Young-diagram inequalities for an SU(3) strip with four sites, one square and four hexagons per cell

For each n ∈ ℤ, the sites aₙ, bₙ, cₙ and dₙ have three states (colours), P swaps two sites, and

H = Σₙ [P(aₙ, bₙ) + P(aₙ, cₙ) + P(bₙ, dₙ) + P(cₙ, dₙ) + P(aₙ, aₙ₊₁) + P(dₙ, dₙ₊₁)].

Bound the ground-state energy per cell, e, in exact rationals.

Bounds are rounded outwards (lower ones down, upper ones up), but values after ≈ are rounded to the nearest. The gap and percentages come from the printed bounds.

Averaged over n, let x = ⟨P(aₙ, bₙ) + P(aₙ, cₙ) + P(bₙ, dₙ) + P(cₙ, dₙ)⟩/4 and y = ⟨P(aₙ, aₙ₊₁) + P(dₙ, dₙ₊₁)⟩/2, so that e = 4x + 2y. A block here is two groups of sites, with one coupling inside each and one between them. The sum P(A) of all swaps in a group equals Σ(column − row) over the boxes of its Young diagram, which has at most three rows and is written by row lengths. The swaps across are P(A; B) = P(A ∪ B) − P(A) − P(B), and α⊗β → γ gives the diagrams of A, B and A ∪ B. A block's lowest level, averaged over its images under the lattice's symmetries, is a linear inequality on the means, and a linear program combines these.

Single bonds give x ≥ −1 and y ≥ −1, so e ≥ −4 − 2 = −6. Such blocks of three gain nothing in x and y alone.

Blocks of four sites:
- P(a₁, d₁; b₁, c₁) is least for [11]⊗[2] → [211], at −2 + 1 − 1 = −2, tied with [2]⊗[11] → [211] and [2]⊗[2] → [22], so x ≥ −1/2 (the last optimum had −1).
- P(a₁, b₂, a₃; a₂) is least for [21]⊗[1] → [211], at −2 − 0 = −2, so x + 2y ≥ −2 (was −3).
Then e = 3x + (x + 2y) ≥ −3/2 − 2 = −7/2 = −3.5. An optimal point is x = −1/2, y = −3/4.

Blocks of five sites:
- P(a₁, b₂, c₂, a₃; a₂) is least for [22]⊗[1] → [221], at −2 − 0 = −2, tied with [31]⊗[1] → [311], so x + y ≥ −1 (was −5/4).
Then e = 2x + 2(x + y) ≥ −1 − 2 = −3. An optimal point is x = −1/2, y = −1/2. Such blocks of six gain nothing in x and y alone.

All two-group blocks of up to six among nine consecutive sites (ordered a₁, b₁, c₁, d₁, a₂, …), with 13 unknowns, stay at −3.

From above, take products of antisymmetrized blocks. A swap is −1 inside one, and between blocks its mean is the chance of equal colours. Periods of 1, 2 and 3 cells were searched.
- Single sites, repeated every two cells: give colour 1 to a₁, d₁, b₂, c₂ and colour 2 to b₁, c₁, a₂, d₂. Then x = 0 and y = 0, so e ≤ 0.
- Pairs, repeated every two cells: antisymmetrize a₁b₁ in colours {1, 2}, c₁d₁ in colours {1, 3}, a₂b₂ in colours {1, 3} and c₂d₂ in colours {1, 2}. Then x = (−4×1 + 4×1/4)/8 = −3/8 and y = 1/4, so e ≤ −1.
- Up to three sites, repeated every three cells: antisymmetrize a₁b₁c₁ in a singlet, d₁b₂d₂ in a singlet, a₂c₂a₃ in a singlet and b₃c₃d₃ in a singlet. Then x = (−6×1 + 6×1/3)/12 = −1/3 and y = (4×1/3 − 2×1)/6 = −1/9, so e ≤ −14/9 ≈ −1.5556.

Numerically, weighted clusters of 9 sites certify e ≥ −3.022 (0.3 s for the best cluster tried), and a matrix-product state of bond dimension 32 certifies e ≤ −2.374 (4 s). The gap between the rational bounds −3 and −14/9 is 1.44, about 33% of the best upper bound's depth below the infinite-temperature energy of 2.

The matrix-product state has x = −0.435 and y = −0.318 (uncertified).

With coupling J on the y bonds, e = 4x + 2Jy. The inequalities above give:

J | optimal x, y | e ≥
0 to 2 | −1/2, −1/2 | −2 − J
2 to 4 | 0, −1 | −2J